A Delsarte–Yudin test of the axes through the roots of A₄ as a ground state of 1/r³ on ℝP³

N = 10 undirected axes in ℝ⁴ act as classical particles. Two at an angle θ have the distance r = sin θ. (As unit quaternions they are orientations of a rigid body, and θ is half the rotation angle.) The energy E sums 1/r³ over all 45 pairs, and E₀ is its minimum. The candidate is the axes through the roots of A₄, normalized.

Bounds are rounded outwards (lower ones down, upper ones up). Unlike other decimals, differences from a bound (also as percentages) use its printed value.

The Coxeter number is 5, so there are 4 × 5 roots. Each has its negative, 2 × 5 − 4 = 6 roots at 60°, as many at 120°, and the rest at 90°. Opposite points share an axis, so the counts at ± each inner product are added and halved.

With t = cos²θ, a pair has f(t) = 1/(1 − t)^(3/2). The zonal polynomials of ℝP³ are P₁ = (4t − 1)/3, P₂ = (16t² − 12t + 1)/5, P₃ = (64t³ − 80t² + 24t − 1)/7, … Decimals are calculated from unrounded values, and then rounded.
t | partners n | f | P₁ | P₂ | P₃
0 | 3 | 1 | −1/3 | 1/5 | −1/7
1/4 | 6 | 1.5396 | 0 | −1/5 | 1/7
So E/N = ½ Σ n f = 6.1188. The candidate's structure factors S_k = 1 + Σ n P_k are S₁ = 0, S₂ = 2/5, S₃ = 10/7, so it's a 1-design. Any configuration's S_k are sums of squares, and for h = Σ c_k P_k,
2E/N = 10c₀ − h(1) + Σ n (f − h) + Σ_(k≥1) c_k S_k.
A bound needs h ≤ f and c₁, c₂, … ≥ 0.

Interpolating f at its own 0, 1/4, 1/4 gives Newton coefficients 1, 2.1584, 3.6832, and h = 1.7698 + 3 P₁ + 1.151 P₂. It proves E₀/N ≥ 5.888, and misses the candidate by (c₂S₂)/2 ≈ 0.23.

With S₁ = 0 the 9 partners have the mean t = 1/6, so Jensen's inequality suggests a tangent there. At t = 1/6, f = 1.3145 and f′ = 2.3662, so the tangent is h = 1.5117 + 1.7746 P₁. The slack f − h = (t − 1/6)² f⁽²⁾(ξ)/2 is nonnegative, like every derivative of f. Hence E₀/N ≥ (10c₀ − h(1))/2 ≈ (10 × 1.5117 − 3.2863)/2, and
5.915 ≤ E₀/N ≤ 6.119.

These bounds differ by 0.204, which is 3.3% of the upper bound. Of the slack, 58.9% comes from t = 0 and 41.1% from t = 1/4. The candidate is not a ground state: numerical descent reaches a verified E/N ≤ 5.946, which is below the candidate's E/N by 0.173, or 85% of the gap. So 5.915 ≤ E₀/N ≤ 5.946.